A band-filling lower bound for the infinite-U Hubbard model on the triangular lattice at n = 3/8

Spin-½ electrons move on an infinite two-dimensional lattice, and the operators c are projected so that no site is doubly occupied. The bond vectors, in the lattice basis, are (1,0), (0,1), (1,1). Each site has six bonds.

  H = −Σ_bonds t T_ij,

with T_ij = Σ_σ (c†_iσ c_jσ + h.c.) and n_i = n_i↑ + n_i↓. Here t = 1. There are n = 3/8 electrons per site, and e is the ground-state energy per site. How well does Pauli's principle for the projected operators bound e?

Bounds are rounded outwards (lower ones down, upper ones up), and a tiny safety margin can shift even round values. Gaps and percentages come from the printed numbers.

All sites are equivalent, so a ground state averaged over lattice symmetries and spin rotations has ⟨n_iσ⟩ = 3/16. The projected operators obey {c_iσ, c†_jσ} = δ_ij (1 − n_i,−σ), so a level ε of the hopping matrix holds at most 13/16 of an electron of each spin. For any μ,
  e ≥ 0.375μ + 2 avg f(ε), with f = min(0, τ) and τ = (13/16)(ε − μ),
where avg is the mean over the levels.

The band is ε = −2 cos k₁ − 2 cos k₂ − 2 cos(k₁ + k₂). Let w sum the products of t over the walks of j steps from the origin to each site. By j:
    1: 1 on (−1,−1), (−1,0), (0,−1), (0,1), (1,0), (1,1). Σw² = 6.
    2: 6 on (0,0); 2 on (−2,−1), (−1,−2), (−1,−1), (−1,0), (−1,1), (0,−1), (0,1), (1,−1), (1,0), (1,1), (1,2), (2,1); 1 on (−2,−2), (−2,0), (0,−2), (0,2), (2,0), (2,2). Σw² = 90.
    3: 15 on 6 sites; 12 on (0,0); 6 on 12 sites; 3 on 12 sites; 1 on 6 sites. Σw² = 2040.
    4: 90 on (0,0); 60 on 6 sites; 48 on 6 sites; 34 on 6 sites; 16 on 12 sites; 12 on 6 sites; 6 on 6 sites; 4 on 12 sites; 1 on 6 sites. Σw² = 54810.
    5: 360 on (0,0); 340 on 6 sites; 220 on 6 sites; 200 on 6 sites; 120 on 12 sites; 75 on 6 sites; 40 on 6 sites; 35 on 12 sites; 20 on 6 sites; 10 on 12 sites; 5 on 12 sites; 1 on 6 sites. Σw² = 1588356.
    6: 2040 on (0,0); 1680 on 6 sites; 1320 on 6 sites; 1095 on 6 sites; 690 on 12 sites; 530 on 6 sites; 330 on 6 sites; 270 on 12 sites; 156 on 6 sites; 90 on 12 sites; 66 on 12 sites; 30 on 6 sites; 20 on 6 sites; 15 on 12 sites; 6 on 12 sites; 1 on 6 sites. Σw² = 47977776.
The moment M_j = avg ε^j is (−1)^j w at the start, and M_2j = Σw². These and longer walks give M_1 = 0, M_2 = 6, M_3 = −12, M_4 = 90, M_5 = −360, M_6 = 2040, M_7 = −10080 and M_8 = 54810.

A site's |t| add up to 6, so x = ε/6 lies in [−1, 1], and any polynomial p(x) ≤ f there gives a bound. It suffices that p ≤ 0 and p ≤ τ, which exact root isolation confirms. The mean of x^j is M_j/6^j.
  μ = −1.6: τ = 0.8125ε + 1.3, p = −2.499x² + 1.104x − 0.123, and −0.6 + 2(−0.123 − 2.499 × 1/6) gives e ≥ −1.6790.
  μ = −2.7: τ = 0.8125ε + 2.19375, p = −1.073x⁴ + 1.52x³ − 0.71x² + 0.122x − 0.008, and −1.0125 + 2(−0.008 − 0.71 × 1/6 + 1.52 × (−1/18) − 1.073 × 5/72) gives e ≥ −1.5831.
  μ = −1.8: τ = 0.8125ε + 1.4625, p = −6.821x⁶ − 12.101x⁵ − 0.257x⁴ + 6.804x³ − 1.665x² − 0.029x − 0.001, and −0.675 + 2(−0.001 − 1.665 × 1/6 + 6.804 × (−1/18) − 0.257 × 5/72 − 12.101 × (−5/108) − 6.821 × 85/1944) gives e ≥ −1.4998.
For the last, with each entry rounded from its exact value:
ε | τ | f | p
−6 | −3.413 | −3.413 | −3.418
−4.5 | −2.194 | −2.194 | −2.210
−3 | −0.975 | −0.975 | −0.998
−1.5 | 0.244 | 0 | −0.195
0 | 1.463 | 0 | −0.001
1.5 | 2.681 | 0 | −0.020
3 | 3.900 | 0 | −0.082
4.5 | 5.119 | 0 | −2.256
6 | 6.338 | 0 | −14.070

Upper bounds come from trial states. Uncorrelated sites, filled at random, have energy 0. A Fermi sea with one fixed spin direction on each site (a net spin of 0.19 per site) gives e ≤ −1.0297. Separate strips holding 5/6 of the bonds, in matrix-product states of bond dimension 120, give e ≤ −1.0893. A gap is the distance from a lower bound to −1.0893, relative to the energy 1.0893 gained over the uncorrelated sites.

Higher degrees use longer walks:
highest degree allowed | μ | lower bound | gap | seconds
2 | −1.6 | −1.6790 | 54% | 0.1
4 | −2.7 | −1.5831 | 45% | 0.1
6 | −1.8 | −1.4998 | 38% | 0.1
8 | −2.16 | −1.4731 | 35% | 0.2
12 | −1.99 | −1.4514 | 33% | 0.3
16 | −1.92 | −1.4446 | 33% | 0.6
24 | −1.95 | −1.4376 | 32% | 1

Without the projection, the degree-24 bound on the free band is −1.5740, a gap of 44%. The table's last row closes 28% of that.

Anderson's bound instead spreads one cell of H − μN over equivalent terms of an operator h on the sites 00 01 10 11 12 21, numbered from 1, and takes its lowest level over all particle numbers. Sites are named by position, so 10 is the site at (1,0). The best weights, at μ = −0.16, round to
  h = −0.1(T_12 + T_13)/2 − 0.52 T_14 − 1.12(T_24 + T_34)/2 − 0.05(T_25 + T_36)/2 − 1.21(T_45 + T_46)/2 − 0.13 n_1 − 0.22(n_2 + n_3)/2 + 0.69 n_4 − 0.18(n_5 + n_6)/2.
With 0, 1, 2, … electrons the lowest levels are about 0.00, −1.08, −1.555, −1.555, −1.538, −1.48, 0.16. The proved minimum gives e ≥ −1.5553 − 0.16 × 0.375 = −1.6153. A separate certificate, not shown, has less rounded coefficients, and its own minimum over all particle numbers gives −1.6149.
Below, n varies, and new upper bounds are from mean-field states.
n | no projection | degree 24 | cluster | upper bound
1/8 | −0.6708 | −0.6656 | −0.7501 | −0.5922
1/4 | −1.1899 | −1.1485 | −1.3158 | −0.9151
3/8 | −1.5740 | −1.4376 | −1.6149 | −1.0893
1/2 | −1.8400 | −1.5250 | −1.5789 | −0.9882
3/4 | −2.0716 | −1.0994 | −1.1272 | −0.6078
7/8 | −2.0638 | −0.6289 | −0.6374 | −0.3357
The cluster never beats the degree-24 bound here.

Result: −1.4376 ≤ e ≤ −1.0893, a gap of 32%. The lower bound comes from band filling at degree 24, by a separate certificate that is not shown. The best mean-field energy found, −1.0297, is too high by 0.0596 to 0.4079.